Glauber dynamics of the Ising ferromagnet in a field on the square bilayer

Every site of the square bilayer (each site has 4 in-plane bonds and 1 interlayer bond) has a spin + or −. A configuration's weight has a factor 5/4 per in-plane bond with equal spins, 3/2 per interlayer bond with equal spins and 2 per +. At rate 1 each site is redrawn given the rest. Bound the generator's least nonzero decay rate Δ, for all large periodic systems whose sides are multiples of 6 cells.

All bounds and ranges are rounded outwards (lower limits down, upper ones up). The percentage width comes from the printed bounds.

Dobrushin's bound. A one-site difference between two coupled copies heals at rate 1. It spreads to a neighbour no faster than its influence, the total variation by which it changes that neighbour's law. So Δ ≥ 1 − Σ influence. Throughout, outside neighbours are treated as independent, even if shared or adjacent, which only adds cases. A site's law, as one neighbour (the partner) changes, with one row for each value of its odds:
other neighbours | odds +:− without the partner | P(+) if the partner is +, − | influence (decimals rounded up)
in-plane bond:
in-plane +++, interlayer + | 375:64 | 1875/2131, 75/91 | 0.0557
in-plane +++, interlayer − | 125:48 | 625/817, 25/37 | 0.0894
in-plane ++−, interlayer + | 15:4 | 75/91, 3/4 | 27/364
in-plane ++−, interlayer − | 5:3 | 25/37, 4/7 | 27/259
in-plane +−−, interlayer + | 12:5 | 3/4, 48/73 | 27/292
in-plane +−−, interlayer − | 16:15 | 4/7, 64/139 | 108/973
in-plane −−−, interlayer + | 192:125 | 48/73, 768/1393 | 0.1063
in-plane −−−, interlayer − | 256:375 | 64/139, 1024/2899 | 0.1073
interlayer bond:
in-plane ++++ | 625:128 | 1875/2131, 625/817 | 0.1149
in-plane +++− | 25:8 | 75/91, 25/37 | 500/3367
in-plane ++−− | 2:1 | 3/4, 4/7 | 5/28
in-plane +−−− | 32:25 | 48/73, 64/139 | 0.1972
in-plane −−−− | 512:625 | 768/1393, 1024/2899 | 0.1982
With the largest influences rounded up, 1 − (4·108/973 + 1·0.1982) gives Δ ≥ 0.357.

Pairs. Minus the generator is a sum H of projectors hₓ = 1 − (conditional average over site x), which commute unless adjacent, so H² ≥ H + Σ{h,h′} over bonds. Also {h,h′} ≥ −c(h + h′), with c the two sites' maximal correlation given the rest. The largest distinct values:
bond | their odds without each other | joint weights | c²
in-plane | 16:15, 16:15 | [[256,192], [192,225]] | 20736²/(448·417·448·417) = 11664/946729
interlayer | 512:625, 512:625 | [[786432,640000], [640000,1171875]] | 0.039245
So the largest c on each bond equals the largest influence, and this gains nothing on Dobrushin.

The coefficient of h may depend on the other sites, which h leaves alone. An exact check shows {h,h′} + ah + a′h′ ≥ 0 with these a, listed by the site's odds without its partner, for partner +, −:
in-plane bond: 375:64 → 0.08, 0.01; 125:48 → 0.13, 0.03; 192:125 → 0.15, 0.07; 256:375 → 0.2, 0.05; 15:4 → 0.1, 0.02; 16:15 → 0.18, 0.06; 5:3 → 0.15, 0.05; 12:5 → 0.13, 0.04
interlayer bond: 625:128 → 0.2, 0.02; 25:8 → 0.21, 0.05; 32:25 → 0.27, 0.16; 512:625 → 0.26, 0.32; 2:1 → 0.24, 0.09
Over its bonds, a site's a add up, for example, to 0.01 + 3·0.1 + 0.21 = 0.52 amid in-plane +++−, interlayer +; 2·0.02 + 2·0.13 + 0.24 = 0.54 amid in-plane ++−−, interlayer +; 4·0.13 + 0.02 = 0.54 amid in-plane ++++, interlayer −; 0.03 + 3·0.15 + 0.05 = 0.53 amid in-plane +++−, interlayer −; 2·0.18 + 2·0.05 + 0.09 = 0.55 amid in-plane ++−−, interlayer −; 0.15 + 3·0.04 + 0.27 = 0.54 amid in-plane +−−−, interlayer +; 0.2 + 3·0.06 + 0.16 = 0.54 amid in-plane +−−−, interlayer −. The largest possible sum is 0.55, so Δ ≥ 0.45.

Clusters. A semidefinite program shares the products in H² among the bonds and the connected sets of k sites, so that each set's Σb{h,h′} + Σah is ≥ 0 for every boundary. Then Δ ≥ 1 − Σa, summed over the sets that contain a site.
k | shapes | boundary cases | Δ ≥ (each a constant) | Δ ≥ (each a depends on the neighbours) | unknowns in the latter | seconds
2 | 2 | 51 | 0.357 | 0.483 | 26 | 0.02
3 | 2 | 427 | 0.366 | 0.510 | 107 | 0.7
4 | 7 | 4042 | 0.377 | 0.525 | 299 | 45
Without the positive products of non-neighbours, k = 4 gives 0.495.

Upper bound. Δ ≤ ⟨H²⟩/⟨H⟩ for any test function. Take Σεₓuₓ, with u = 1, −1 on +, − and ε of one sign. With dₓ = hₓuₓ, the ratio is 1 + 2Σ_bonds Re(ε*ε′)⟨dd′⟩/Σ_sites |ε|²⟨d²⟩. Each average lies between its extremes over all boundary conditions of a surrounding patch:
patch | ⟨d²⟩ | ⟨dd′⟩ in-plane | ⟨dd′⟩ interlayer | Δ ≤
10 sites (0.02 s) | 0.562 to 0.803 | −0.078 to −0.0381 | −0.134 to −0.076 | 0.716
14 sites (0.05 s) | 0.58 to 0.72 | −0.0683 to −0.0397 | −0.12 to −0.079 | 0.670
20 sites (0.6 s) | 0.589 to 0.676 | −0.056 to −0.0418 | −0.104 to −0.081 | 0.633
Per cell, the last is 1 + (−8·0.0418 − 2·0.081)/(2·0.676). So 0.525 ≤ Δ ≤ 0.633, a width of 17% of the upper bound.